Two-mode Rabi model with a Kerr term: lowest level of a sector

A doublet (σz = ±1, σ₊ = σ₋† = |↑⟩⟨↓|) couples to untruncated oscillators a and b. In units of a's quantum,
H = a†a + 1.25b†b + 0.25σz + 0.02a†²a² + 0.4(ab + a†b†)(σ₊ + σ₋).
Enclose the lowest energy E among the states that H connects to |0,0,↑⟩ (no quanta in a, none in b).

Bounds are rounded outwards (lower ones down, upper ones up). Gaps, misses and percentage errors come from the printed numbers.

abσ₋ annihilates |0,0,↑⟩, and a†b†σ₋ and a†b†σ₊ alternately generate |0,0,↑⟩, |1,1,↓⟩, |2,2,↑⟩, |3,3,↓⟩, |4,4,↑⟩, …. In this chain d(n) = ⟨n|H|n⟩ and β(n) = ⟨n−1|H|n⟩², counting sites from 0.
|2j,2j,↑⟩: d(2j) = 2j + 1.25(2j) + 0.25 + 0.02(2j)(2j−1) = 0.08j² + 4.46j + 0.25, β(2j) = 0.16(2j)².
|2j+1,2j+1,↓⟩: d(2j+1) = (2j+1) + 1.25(2j+1) − 0.25 + 0.02(2j+1)(2j) = 0.08j² + 4.54j + 2, β(2j+1) = 0.16(2j+1)².
Thus d = 0.25, 2, 4.79, 6.62, 9.49, 11.4, 14.35, 16.34, … and β = 0, 0.16, 0.64, 1.44, 2.56, 4, 5.76, 7.84, ….

For any weight q > 0, a link can lower the energy by at most qψ(n)² + (β/q)ψ(n−1)², by a completed square. So H ≥ diag R, with R(n) = d(n) − q(n) − β(n+1)/q(n+1) and q(0) = 0. The weights q(2j) = 1.6(2j) and q(2j+1) = 1.6(2j+1) give
R(2j) = 0.08j² + 4.46j + 0.25 − 1.6(2j) − 0.1(2j+1) = 0.08j² + 1.06j + 0.15,
R(2j+1) = 0.08j² + 4.54j + 2 − 1.6(2j+1) − 0.1(2j+2) = 0.08j² + 1.14j + 0.2.
So R = 0.15, 0.2, 1.29, 1.42, 2.59, … and E ≥ R(0) = 0.15.

Now keep sites 0 to 3 exact. For the tail, q(2j) = 2(2j) and q(2j+1) = 2(2j+1) give
R(2j) = 0.08j² + 4.46j + 0.25 − 2(2j) − 0.08(2j+1) = 0.08j² + 0.3j + 0.17,
R(2j+1) = 0.08j² + 4.54j + 2 − 2(2j+1) − 0.08(2j+2) = 0.08j² + 0.38j − 0.16.
Beyond site 3, R(n) ≥ R(5) = 0.92 ≥ x = 0.1557, so there the pivots of H − x, eliminated inwards by p(n) = d(n) − x − β(n+1)/p(n+1), are at least q(n). From q(4) = 8, rounding down:
p(3): 6.4643 − 2.56/8 → 6.1443
p(2): 4.6343 − 1.44/6.1443 → 4.3999
p(1): 1.8443 − 0.64/4.3999 → 1.6988
p(0): 0.0943 − 0.16/1.6988 → 0.0001
All are positive, so E ≥ 0.1557. The state ψ = (100, −24, 4, −1) has Σψ² = 10593 and Σdψ² = 2500 + 1152 + 76.64 + 6.62 = 3735.26, and the links subtract 2(2400√0.16 + 96√0.64 + 4√1.44) ≥ 2083.2, so ⟨H⟩ ≤ (3735.26 − 2083.2)/10593 ≤ 0.156.

The coupling lowers the level by S = d(0) − E ≈ 0.0942. Each row is a separate certificate, whose pivots keep more digits than the worked ones.
last site kept | lower (pivots) | upper (chain cut there) | gap/S | time
1 | 0.1550 | 0.1630 | 0.085 | 4 ms
2 | 0.15580 | 0.15620 | 0.0042 | 3 ms
3 | 0.155811 | 0.155832 | 2.2e-4 | 3 ms
4 | 0.15581405 | 0.15581487 | 8.7e-6 | 4 ms
5 | 0.155814118 | 0.155814152 | 3.6e-7 | 5 ms

The bound 0.15 misses by 6.2% of S, of which 81% is ⟨R⟩ − R(0) and 19% the dropped squares. Uncertified, ⟨a†a⟩ ≈ 0.0561, ⟨b†b⟩ ≈ 0.0561 and ⟨σz⟩ ≈ 0.895.

Second-order perturbation theory about site 0 gives 0.25 − 0.16/1.75 ≈ 0.15857, which is too high by 2.9% of S. Fourth order adds (0.16/1.75²)(0.16/1.75 − 0.64/4.54) ≈ −0.00259, and the sum, 0.15598, is too high by 0.18% of S. Without the even links (rotating-wave approximation) the lowest level is in the pair |0,0,↑⟩, |1,1,↓⟩, at 1.125 − √(0.875² + 0.16) ≈ 0.1629, which is too high by 7.5% of S.

With the couplings scaled by λ, new round weights, and the miss and S taken from each row's upper bound:
λ | bound from the least R | E | its miss/S
0.25 | 0.243750 | [0.244275, 0.244276] | 9.2%
0.5 | 0.22500 | [0.22697, 0.22698] | 8.6%
1.5 | 0.02500 | [0.02903, 0.02904] | 1.8%
2 | −0.2620 | [−0.1717, −0.1716] | 21%
3 | −1.588 | [−1.280, −1.279] | 20%